A donor in a prolate valley and a magnetic field

The masses along x, y and z are 1, 1 and 20. In effective atomic units H = ½(p_x + A_x)² + ½(p_y + A_y)² + 0.025p_z² − 1/r, with A = 1.5(−y, x, 0) for a field B = 3. Enclose E, the second level with L_z = m = −2 and even parity under z → −z, in the 3D continuum.

Bounds are rounded outwards (lower ones down, upper ones up). Gaps and percentages come from the printed numbers.

Without the attraction the spectrum starts at E₀ = 1.5, the lowest Landau level.

Lowering every inverse mass to 0.05 and dropping the harmonic term leaves a Coulomb level with n = 4, so E ≥ −1/(2·0.05·4²) − 3 ≥ −3.6250.

To prove E ≥ ε, show that H − ε has at most one negative eigenvalue. For a share t of the kinetic energy, write H − ε = [t(p² + λ²)/2 − 1/r] + W. The bracket is diagonal in the Sturmians, which are Coulomb functions with the common exponent λ and ⟨1/r⟩ = 1. Its entries are tλn − 1, with n = radial nodes + ℓ + 1, so only the first few are negative. W is a sum of squares ‖Xψ‖². Projecting each Xψ on a few Sturmians can only lower it, and leaves a finite matrix (Bazley–Fox).

Take t = 0.05, λ = 4 and ε = 0.8749, so that W = 0.475|p_x − ip_y − 1.5i(x − iy)|² + 0.05625(x² + y²) + 0.0001 in this sector, where |X|² means X†X. Drop the last term, which is positive. Let c₁ to c₈ be ψ's coefficients on (nℓ) = 3d, 4d, 5d, 5g, 6d, 6g, 7d, 7g. The bracket is nonnegative on all others, and on these it gives
  −0.4c₁² − 0.2c₂² + 0.2c₅² + 0.2c₆² + 0.4c₇² + 0.4c₈².
Projected on n ≤ 5, the term in |p_x − ip_y − 1.5i(x − iy)|² adds
  2.145(c₁ + 0.9902c₂ − 0.1367c₃ + 0.4645c₄ − 0.4739c₅ + 0.2375c₆ + 0.06658c₇ − 0.03880c₈)²
  + 0.4919(c₂ + 2.370c₃ − 0.4998c₄ − 2.170c₅ + 1.164c₆ + 0.2607c₇ − 0.1519c₈)².
The term in x² + y² adds
  0.03164(c₁ − (√6/2)c₂ + (√21/7)c₃ − (5√7/42)c₄ − (√14/28)c₅ + (√70/84)c₆)²
  + 0.04746(c₂ − (3√14/7)c₃ + (5√42/189)c₄ + (3√21/14)c₅ − 0.3524c₆ − (√21/21)c₇ + 0.1271c₈)²
  + 0.02742(c₃ − (31√6/52)c₅ + (3√6/13)c₇)²
  + 0.03174(c₄ − (7√10/26)c₆ + (2√55/65)c₈)²
  + 0.006389(c₅ − (2/3)c₇)²
  + 0.02045(c₆ − (√22/11)c₈)².
The sum has the diagonal 1.78, 2.49, 2.97, 0.622, 3.11, 1.04, 0.457, 0.421. Eliminating c₈ down to c₁ gives the pivots 0.421, 0.455, 0.930, 0.906, 0.613, 0.183, 0.061, −0.300. With only one negative pivot, E ≥ 0.8749.

Now every square is projected on n ≤ N + 1 and ℓ ≤ max ℓ + 1. The upper bound is Rayleigh–Ritz's on n ≤ N, with its own λ, and both are checked in interval arithmetic.
N | max ℓ | functions | λ | t | lower | upper | gap/binding | seconds, given λ
4 | 3 | 2 | 4 | 0.049 | 0.88 | 4.5 | 7.4 | 0.06
5 | 4 | 4 | 4 | 0.041 | 0.987 | 1.21 | 0.45 | 0.06
7 | 6 | 9 | 5 | 0.028 | 1.0085 | 1.052 | 0.089 | 0.09
9 | 8 | 16 | 5 | 0.028 | 1.00963 | 1.0135 | 0.0079 | 0.06
12 | 11 | 30 | 6 | 0.021 | 1.009761 | 1.00989 | 2.6e-4 | 0.07
16 | 15 | 56 | 6 | 0.021 | 1.00977142 | 1.0097735 | 4.2e-6 | 0.07
22 | 19 | 108 | 8 | 0.013 | 1.009771627 | 1.009771670 | 8.8e-8 | 0.1
The binding energy obeys 0.490228330 ≤ E₀ − E ≤ 0.490228373, and relative gaps use its lower end. The earlier lower bounds fall short of the best upper one by 945% (heaviest mass) and 28% (the worked projection).

At N = 12 and ε = 1.009761, W = 0.4895|p_x − ip_y − 1.5i(x − iy)|² + 0.023625(x² + y²) + 0.0145p_z² + 0.017739. Without the term in |p_x − ip_y − 1.5i(x − iy)|², the bound is 0.10; without x² + y², the bound is 0.964; without p_z², the bound is 0.917.

Keeping only the lowest angular momenta, at N = 12 and the same λ, with t searched afresh:
max ℓ | its weight in ψ at N = 22 (uncertified) | lower | upper
2 | 0.1880 | 0.80 | 3.5
4 | 0.7884 | 0.993 | 1.0179
6 | 0.0208 | 1.00878 | 1.0126
8 | 0.0025 | 1.009689 | 1.01022

The best Ritz function's moments (uncertified) are ⟨1/r⟩ ≈ 0.611, ⟨x² + y²⟩ ≈ 1.92, ⟨z²⟩ ≈ 1.34, ⟨p_x² + p_y²⟩ ≈ 4.70 and ⟨p_z²⟩ ≈ 4.61.

Other levels, bounded the same way:
sector | level | lower | upper | level − E ≥ | ≤
m = 0, even in z | 1 | −0.50706 | −0.50704 | −1.51684 | −1.51681
m = 0, odd in z | 1 | 0.31472 | 0.31474 | −0.69506 | −0.69503
m = −1, even in z | 1 | 0.50608 | 0.50609 | −0.50370 | −0.50368
m = −2, even in z | 1 | 0.75281 | 0.75284 | −0.25697 | −0.25693

Varying B:
B | E₀ | binding at least | at most
0.9 | 0.45 | 0.30795 | 0.30796
2.1 | 1.05 | 0.42812 | 0.42813
3 | 1.5 | 0.49022 | 0.49023
4.2 | 2.1 | 0.55580 | 0.55581